Seven s and d bosons between the U(5) and SU(3) limits: the lowest L = 6 level

In the interacting boson model of a nucleus, seven bosons occupy one s and five d states. With n_d the number of d bosons, d̃_m = (−1)^m d_(−m) and T_k = [d† × d̃] coupled to rank k,
H = 35 n_d − Q·Q, Q = d†s + s†d̃ − (√7/2) T₂,
in units of the quadrupole strength. Bound E, the lowest energy with angular momentum L = 6.

After allowing for any numerical error, bounds are rounded outwards (lower ones down, upper ones up), and gaps come from the printed numbers. In the pair matrices, diagonal elements are rounded down, and the others away from zero.

Q is a generator of SU(3), and Q·Q = C/2 − 3L(L + 1)/8, with the Casimir C = λ² + μ² + λμ + 3λ + 3μ. So at L = 6, H = f − 0.5 C, with f = 35 n_d + 15.75, and E is at least the sum of the parts' minima. This L needs n_d ≥ 3, so f ≥ 120.75. With C ≤ 14·17 (at λ = 14, μ = 0), E ≥ 120.75 − 119 ≥ 1.75.

H is also a sum over 21 pairs, once one-body terms are shared among 6 partners. On the pair states (s², d²) of spin 0, (sd, d²) of spin 2 and d² of spin 4, the pair Hamiltonian, rounded so that its lowest eigenvalues can only fall, is [−1.6667, −4.4722; −4.4722, 7.25], [2.5416, 3.7417; 3.7417, 11.5] and 9.75, with lowest eigenvalues ≥ −3.5233, 1.1844 and 9.75. So E ≥ 21·(−3.5233) ≥ −73.99. Fixing ⟨L·L⟩ = 42 gives −2.23. That optimum is no state, since its unrounded moments give ⟨|d†s − s†d̃|²⟩ ≈ −0.35.

Squares of one-body operators can't be negative, so they can be subtracted from H first, as can any multiple of L·L − 42, which vanishes in this sector. The best choice, rounded, is O₁†·O₁ + 1.115 (L·L − 42), with O₁ = −0.38 d†s + 1.46 s†d̃ + 0.02 (√7/2) T₂. The pair matrices become [0.3226, −1.991; −1.991, 19.9178], [0.9049, 3.7013; 3.7013, 17.4795] and 0.1188, with lowest eigenvalues ≥ 0.1223, 0.1159 and 0.1188. So E ≥ 21·0.1159 ≥ 2.43. Unrounded, the bound is 2.55. Reoptimized, it falls to −2.23 without the squares of rank 2, while any other one kind can be left out to these digits.

The lowest L = 6 states of the three symmetry limits, and diagonalization (31 states), give upper bounds. The relaxations' moments are uncertified.
source | bound on E | ⟨n_d⟩ | ⟨n_d²⟩ | ⟨Q·Q⟩
U(5) vibrator | ≤ 49.76 | 3.00 | 9.00 | 55.25
O(6) γ-soft rotor | ≤ 59.08 | 3.75 | 15.11 | 72.18
SU(3) rotor | ≤ 66.37 | 4.85 | 24.72 | 103.25
diagonalization | ≤ 35.11 | 3.38 | 11.86 | 83.04
with squares (40 ms) | ≥ 2.55 | 1.56 | 10.58 | 52.05
pairs and L·L (20 ms) | ≥ −2.23 | 1.82 | 12.76 | 66.01
So 2.55 ≤ E ≤ 35.11, with the lower bound from the unrounded squares, which aren't printed. Relative to the quadrupole energy 83.04, the gaps are 40% for the separate Casimirs, 45% for pairs with ⟨L·L⟩ fixed and 39% with squares. Those last two fix only the mean of L·L, and mixing 1/5 of the true L = 14 level into the L = 0 one meets that at the energy (1/5)·204.75 + (4/5)·(−43.62) ≈ 6.05, which no positivity condition could exclude.

Two lower bounds and the upper bound, for even L up to 8:
L | Casimirs | with squares | E ≤
0 | −119.00 | −43.92 | −43.62
2 | −81.75 | −37.42 | −21.82
4 | −41.50 | −21.94 | 4.23
6 | 1.75 | 2.55 | 35.11
8 | 48.00 | 36.45 | 70.75
E(2) − E(0) lies between 6.20 and 22.10, and the ratio [E(4) − E(0)]/[E(2) − E(0)] between 0.99 and 7.72.